Twelve impenetrable particles of unequal masses

Point particles of masses 1, 2, 4, 2, 1, 2, 4, 2, 4, 4, 1 and 4 keep that order in a hard box of length 1. H = −Σ(1/mᵢ)∂ᵢ², and ψ vanishes at every contact, so this is a billiard in a 12-simplex. Bound its ground energy E, in units of π².

Bounds are rounded outwards (lower ones down, upper ones up). Percentages come from the printed bounds.

Equal masses m are free fermions with E = 650/m, and adding mass lowers E, so 325/2 ≤ E ≤ 650.

Let s₀, …, s₁₂ be the gaps. Their product φ is positive, and its local energy Hφ/φ, whose minimum is a lower bound (Barta), is 2/(s₀s₁) + 1/(s₁s₂) + 1/(2s₂s₃) + 1/(s₃s₄) + 2/(s₄s₅) + 1/(s₅s₆) + 1/(2s₆s₇) + 1/(s₇s₈) + 1/(2s₈s₉) + 1/(2s₉s₁₀) + 2/(s₁₀s₁₁) + 1/(2s₁₁s₁₂). Apply AM–GM with the weights (8, 4, 3, 5, 6, 5, 3, 5, 3, 3, 7, 4)/56. The resulting monomial is least at s = (8, 12, 7, 8, 11, 11, 8, 8, 8, 6, 10, 11, 4)/112, so π²E ≥ 8×56³/(4⁴·6¹²·7¹⁴·8⁵²·10²⁵·11³³·12²⁴·16⁴)^(1/56), or E ≥ 192.8.

Dropping the kinetic energy of every (k + 1)-th particle turns it into a wall that may stand anywhere. A block between walls costs e/length², and by Hölder the blocks together cost at least (Σ∛e)³. Unequal blocks are triangles and tetrahedra, certified by finite elements. Their e and all cube roots are rounded down.

k | frozen particles | blocks' masses and e | cost
1 | 1, 3, 5, 7, 9, 11 | (2) 1/2; (2) 1/2; (2) 1/2; (2) 1/2; (4) 1/4; (4) 1/4 | (0.793 + 0.793 + 0.793 + 0.793 + 0.629 + 0.629)³ ≥ 86.93
1 | 2, 4, 6, 8, 10, 12 | (1) 1; (4) 1/4; (1) 1; (4) 1/4; (4) 1/4; (1) 1 | (1 + 0.629 + 1 + 0.629 + 0.629 + 1)³ ≥ 116.7
2 | 1, 4, 7, 10 | (2, 4) 1.821; (1, 2) 3.643; (2, 4) 1.821; (1, 4) 2.812 | (1.221 + 1.538 + 1.221 + 1.411)³ ≥ 156.6
2 | 2, 5, 8, 11 | (1) 1; (4, 2) 1.821; (2, 4) 1.821; (4, 4) 5/4; (4) 1/4 | (1 + 1.221 + 1.221 + 1.077 + 0.629)³ ≥ 136.4
2 | 3, 6, 9, 12 | (1, 2) 3.643; (2, 1) 3.643; (4, 2) 1.821; (4, 1) 2.812 | (1.538 + 1.538 + 1.221 + 1.411)³ ≥ 185.9
3 | 1, 5, 9 | (2, 4, 2) 5.861; (2, 4, 2) 5.861; (4, 1, 4) 6.027 | (1.802 + 1.802 + 1.819)³ ≥ 159.4
3 | 2, 6, 10 | (1) 1; (4, 2, 1) 7.518; (4, 2, 4) 4.446; (1, 4) 2.812 | (1 + 1.958 + 1.644 + 1.411)³ ≥ 217.4
3 | 3, 7, 11 | (1, 2) 3.643; (2, 1, 2) 8.892; (2, 4, 4) 4.581; (4) 1/4 | (1.538 + 2.071 + 1.660 + 0.629)³ ≥ 205.1
3 | 4, 8, 12 | (1, 2, 4) 7.518; (1, 2, 4) 7.518; (4, 4, 1) 6.327 | (1.958 + 1.958 + 1.849)³ ≥ 191.6

Each particle moves in k of its k + 1 rows, so E ≥ 86.93 + 116.7 ≥ 203.6, E ≥ (156.6 + 136.4 + 185.9)/2 ≥ 239.4 and E ≥ (159.4 + 217.4 + 205.1 + 191.6)/3 ≥ 257.8. From above, try Πsᵃ, with a power a for each gap.

gap | adjacent Σ1/m | a | Σ(1/m)/(2a − 1) | mean s
s₀ | 1 | 3/2 | 1/2 | 4/53 = 0.075
s₁ | 1 + 1/2 = 3/2 | 7/4 | 3/5 | 4.5/53 = 0.085
s₂ | 1/2 + 1/4 = 3/4 | 3/2 | 3/8 | 4/53 = 0.075
s₃ | 1/4 + 1/2 = 3/4 | 3/2 | 3/8 | 4/53 = 0.075
s₄ | 1/2 + 1 = 3/2 | 7/4 | 3/5 | 4.5/53 = 0.085
s₅ | 1 + 1/2 = 3/2 | 7/4 | 3/5 | 4.5/53 = 0.085
s₆ | 1/2 + 1/4 = 3/4 | 3/2 | 3/8 | 4/53 = 0.075
s₇ | 1/4 + 1/2 = 3/4 | 3/2 | 3/8 | 4/53 = 0.075
s₈ | 1/2 + 1/4 = 3/4 | 3/2 | 3/8 | 4/53 = 0.075
s₉ | 1/4 + 1/4 = 1/2 | 5/4 | 1/3 | 3.5/53 = 0.066
s₁₀ | 1/4 + 1 = 5/4 | 7/4 | 1/2 | 4.5/53 = 0.085
s₁₁ | 1 + 1/4 = 5/4 | 7/4 | 1/2 | 4.5/53 = 0.085
s₁₂ | 1/4 | 1 | 1/4 | 3/53 = 0.057

With Σ(2a + 1) = 53 and the fourth column's sum, Dirichlet's integral gives π²E ≤ 52×51×(691/120)/4. A polynomial factor improves on it:

degree | terms | E ≤ | excess over 257.8 | time
0 | 1 | 386.9 | 50% | 8 ms
1 | 13 | 382.3 | 48% | 9 ms
2 | 91 | 353.8 | 37% | 30 ms
3 | 455 | 346.1 | 34% | 0.7 s

So 257.8 ≤ E ≤ 346.1, where the lower bound is that of k = 3. The last trial state has the mean gaps (0.078, 0.090, 0.073, 0.074, 0.091, 0.091, 0.073, 0.073, 0.072, 0.063, 0.085, 0.085, 0.052).